Ground state of 3 logarithmic charges on the half-line x > −2 beside 2 fixed charges

3 classical unit charges move on the half-line x > −2, with the pair energy −ln|x − x′|. Each also has the energy U(x) = (1/2)x − 3 ln|x + 2| − 5 ln|x|, from a uniform field, a charge 3 fixed at −2 and a charge 5 fixed at 0. Find the lowest energy E₀, and how many charges lie on each side of 0.

Bounds, including the cost of any other n, are rounded outwards (lower ones down, upper ones up). Gaps come from the printed bounds.

With the order fixed, and the number n of charges left of 0, every term is convex, so the energy lies above its tangent plane and a stationary point is that sector's minimum. Following Stieltjes, let y = Π(x − x_i). The force on x_i from the other mobile charges is y″/(2y′), and must equal U′ = 1/2 − 3/(x + 2) − 5/x. So (x² + 2x)y″ + (−x² + 14x + 20)y′ vanishes at all 3 zeros of y, and is a multiple of y. The leading power fixes the factor as −3x + λ, with λ still free.

Moving −3xy to the left leaves a tridiagonal eigenvalue problem for λ:
1 ↦ 3x
x ↦ 2x² + 14x + 20
x² ↦ x³ + 30x² + 44x
x³ ↦ 48x³ + 72x²
The leading minors of λ minus this matrix, by the three-term recursion, are
λ
λ² − 14λ − 60
λ³ − 44λ² + 272λ + 1800
λ⁴ − 92λ³ + 2312λ² − 10248λ − 82080

The last has 4 real roots. Each gives a y with a different n, as isolating its zeros in interval arithmetic shows, so every sector is covered. Σx and E use the unrounded zeros.
λ | Σx | zeros | n | E, at least
−3.938 | 51.938 | 10.335, 16.639, 24.965 | 0 | −48.694654
12.846 | 35.154 | −1.318, 13.882, 22.59 | 1 | −37.3583
31.366 | 16.634 | −1.504, −1.046, 19.185 | 2 | −20.8897
51.727 | −3.727 | −1.613, −1.261, −0.852 | 3 | 0.9404
Each sector attains its E, so −48.694654 ≤ E₀ ≤ −48.694653, with n = 0. Any other n costs at least 11 more. For n = 0, y ≈ x³ − 51.94x² + 845.3x − 4293.

Cluster bounds, for comparison. Averaging over all subsets of m charges, E is 6/(m(m − 1)) times the mean energy of a subset in the weaker field tU, with t = (m − 1)/2. The same equation gives a subset's minimum. The last column is the gap per pair, relative to the unit coupling.
m | t | best positions | minimum | factor | lower bound | gap
2 | 1/2 | 11.321, 23.304 | −16.49591 | 3 | −49.488 | 26%